Bosons with frustrated hopping on the zigzag chain at fixed chemical potential: moment bootstrap

Each site of the infinite zigzag chain (short bonds join i to i + 1, and long bonds i to i + 2) holds any number of bosons, n = b†b. A site has 2 short bonds and 2 long bonds.
H = Σ_short (b_i†b_j + h.c.) + ¼ Σ_long (b_i†b_j + h.c.) + 8 Σ n_i(n_i − 1) − 8 Σ n_i.
Bound e, the lowest energy per site over all particle numbers.

Bounds and proved ranges are rounded outwards (lower ends down, upper ends up). Gaps come from the rounded bounds.

For a first lower bound, dropping (b_i + b_j)†(b_i + b_j) ≥ 0 from every bond leaves 8n(n − 1) − (21/2)n on each site. For n = 0, 1, 2, … this convex function starts 0, −21/2, −5, 33/2, so e ≥ −21/2.

Trial states give the upper bounds −8 from mean-field theory, which has n = 1; −8.17777 from a product of clusters of 4 sites; −8.12269, −8.23272, −8.23311 and −8.23313 from matrix-product states of bond dimension 2, 4, 8 and 12.

The bootstrap works with the moments of a large periodic lattice's ground state, which stays a ground state when averaged over the space group, complex conjugation and the global phase. Let 1 be a neighbour of site 0 across a short bond and 2 be a neighbour across a long bond, and average over the choices. Then
e = −8⟨n⟩ + 8⟨b†²b²⟩ + 2⟨b₀†b₁⟩ + ½⟨b₀†b₂⟩.
Minimizing this under constraints that the ground state obeys gives a lower bound. For any operators O, the matrix ⟨O†O′⟩ is positive (positivity), and ⟨[H, O]⟩ = 0 (stationarity). As no O can lower the energy, the matrix G(O, O′) = ½⟨O†[H, O′] + O′†[H, O]⟩ is positive too (stability). For example,
G(b, b) = 8⟨n⟩ − 16⟨b†²b²⟩ − 2⟨b₀†b₁⟩ − ½⟨b₀†b₂⟩
G(b†, b†) = −8 + 24⟨n⟩ + 16⟨b†²b²⟩ + 2⟨b₀†b₁⟩ + ½⟨b₀†b₂⟩
G(n, n) = −2⟨b₀†b₁⟩ − ½⟨b₀†b₂⟩
G(b², b²) = −32⟨b†³b³⟩ − 4⟨b₀†²b₀b₁⟩ − ⟨b₀†²b₀b₂⟩
G(b†b², b†b²) = −8⟨b†²b²⟩ − 40⟨b†³b³⟩ − 16⟨b†⁴b⁴⟩ − 4⟨b₀†²b₀b₁⟩ − ⟨b₀†²b₀b₂⟩ − 2⟨b₀†³b₀²b₁⟩ − ½⟨b₀†³b₀²b₂⟩
G(b†², b†²) = 192⟨n⟩ + 192⟨b†²b²⟩ + 32⟨b†³b³⟩ + 8⟨b₀†b₁⟩ + 2⟨b₀†b₂⟩ + 4⟨b₀†²b₀b₁⟩ + ⟨b₀†²b₀b₂⟩
G(b, b†b²) = −8⟨b†²b²⟩ − 16⟨b†³b³⟩ − 2⟨b₀†²b₀b₁⟩ − ½⟨b₀†²b₀b₂⟩

The first rung is positivity for the operators 1, b₀², b₀³, and b, b† and n on site 0 and its 4 neighbours. Later rungs add stationarity and stability, which grow with the moments in use, and these groups of operators with their adjoints (not counting any that the first rung has):
hops (8 operators): b_i†b_j, n_j on bonds at site 0
far (48 operators): b within seven steps
two-step (20 operators): b_i†b_k for two-step paths that contain site 0, other than the hops
cubics (42 operators): b_i, n_i b_i, n_i b_j, b_i†b_j² on the hops' bonds
pairs (17 operators): b_i², b_i b_j there
quartics (25 operators): b_i†²b_i², b_i†²b_i b_j, n_i n_j there
integers: ⟨O†(n₀ − m)(n₀ − m − 1)O′⟩ is positive, for m = 0…3 and O of degree 2 or less
Each dual certificate is checked in interval arithmetic. Its residual is controlled by a priori bounds ⟨b†ᵏbᵏ⟩ ≤ 1.7, 1.1, 0.27, 0.13, … for k = 1, 2, …, which follow from G(bᵏ, bᵏ) ≥ 0.

Each row keeps the earlier constraints. Where there was a choice, the first column shows the gap that each candidate would leave, and the best was taken. Gaps to −8.23313 are relative to the size of the best trial state's hopping energy, which is 0.437.
gap if added | added | moments | largest matrix | e ≥ | gap | seconds (other candidates excluded)
– | first rung | 11 | 6 | −9.57032 | 306% | 0.04
– | stationarity and stability | 17 | 6 | −9.57032 | 306% | 0.03
hops 27%, far 306%, two-step 104%, cubics 37%, pairs 306%, quartics 280%, integers 290% | hops | 84 | 14 | −8.35295 | 27% | 0.06
far 27%, two-step 11%, cubics 11%, pairs 18%, quartics 3.9%, integers 27% | quartics | 221 | 39 | −8.25006 | 3.9% | 0.2
far 3.9%, two-step 0.67%, cubics 1.5%, pairs 3.3%, integers 2.9% | two-step | 407 | 59 | −8.23606 | 0.67% | 0.5
far 0.66%, cubics 0.42%, pairs 0.56%, integers 0.50% | cubics | 589 | 59 | −8.23497 | 0.42% | 1
far 0.29%, pairs 0.42%, integers 0.32% | far | 1170 | 59 | −8.23438 | 0.29% | 4
pairs 0.28%, integers 0.20% | integers | 1191 | 59 | −8.23400 | 0.20% | 6
– | pairs | 1191 | 59 | −8.23394 | 0.19% | 7
The last rung has 175 stationarity equations. Its gap is 14% without stability, 11%* without quartics, 1.0% without hops, 0.77% without two-step, 0.39% without cubics, 0.30% without far, 0.28% without integers, 0.23% without stationarity and 0.20% without pairs. An asterisk means that the solver stalled short of the optimum, and the entry is the best that was certified with those constraints or some of them.

Some optimal moments of the first and last rungs follow. They are uncertified, and quantities at an optimum use their unrounded values. Extremizing a moment on the last rung, with the energy held below the best trial state's, proves a range for it. A dash marks a first-rung moment that isn't in e, or a range that wasn't calculated.
moment | first rung | last rung | proved range
⟨n⟩ | 1.09375 | 1.00011 | 0.99973 to 1.00035
⟨b†²b²⟩ | 0.10254 | 0.02564 | 0.02531 to 0.02607
⟨b₀†b₁⟩ | −1.0937 | −0.2169 | −0.2188 to −0.2154
⟨b₀†b₂⟩ | 1.094 | −0.009 | –
⟨n₀n₁⟩ | – | 0.988 | –
⟨b†³b³⟩ | – | 0.0002 | –
At the last optimum, G(b, b†b²)² ≤ G(b, b) G(b†b², b†b²) reads 0.0104² ≤ 8.03 × 0.227. The bounds leave open whether the density is exactly 1. Maximizing e under the same constraints, with no trial state, gives e ≤ −8.17880. In all, −8.23394 ≤ e ≤ −8.23313. Fitted to the last rung's moments, the operator A ≈ b₀ − 0.49n₀b₀ + 0.17 Σ_short b_j + 0.58 Σ_long b_j − 0.11n₀ Σ_short b_j − 0.13n₀ Σ_long b_j + 4.25 Σ_short n_j b_j − 0.9 Σ_long n_j b_j has ⟨A†A⟩ = 0.0058 before rounding, against 1.0 for its first term alone, so its square is a nearly tight constraint.

With stationarity, stability, hops, quartics and two-step added, at other chemical potentials:
coefficient of Σ n | e ≥ | trial state's e | ⟨n⟩
0 | −0.621 | −0.579 | 0.44 to 0.70
−4 | −4.283 | −4.233 | 0.961 to 1.001
−12 | −12.2381 | −12.2331 | 0.999 to 1.016
−16 | −17.49 | −17.26 | 1.37 to 1.84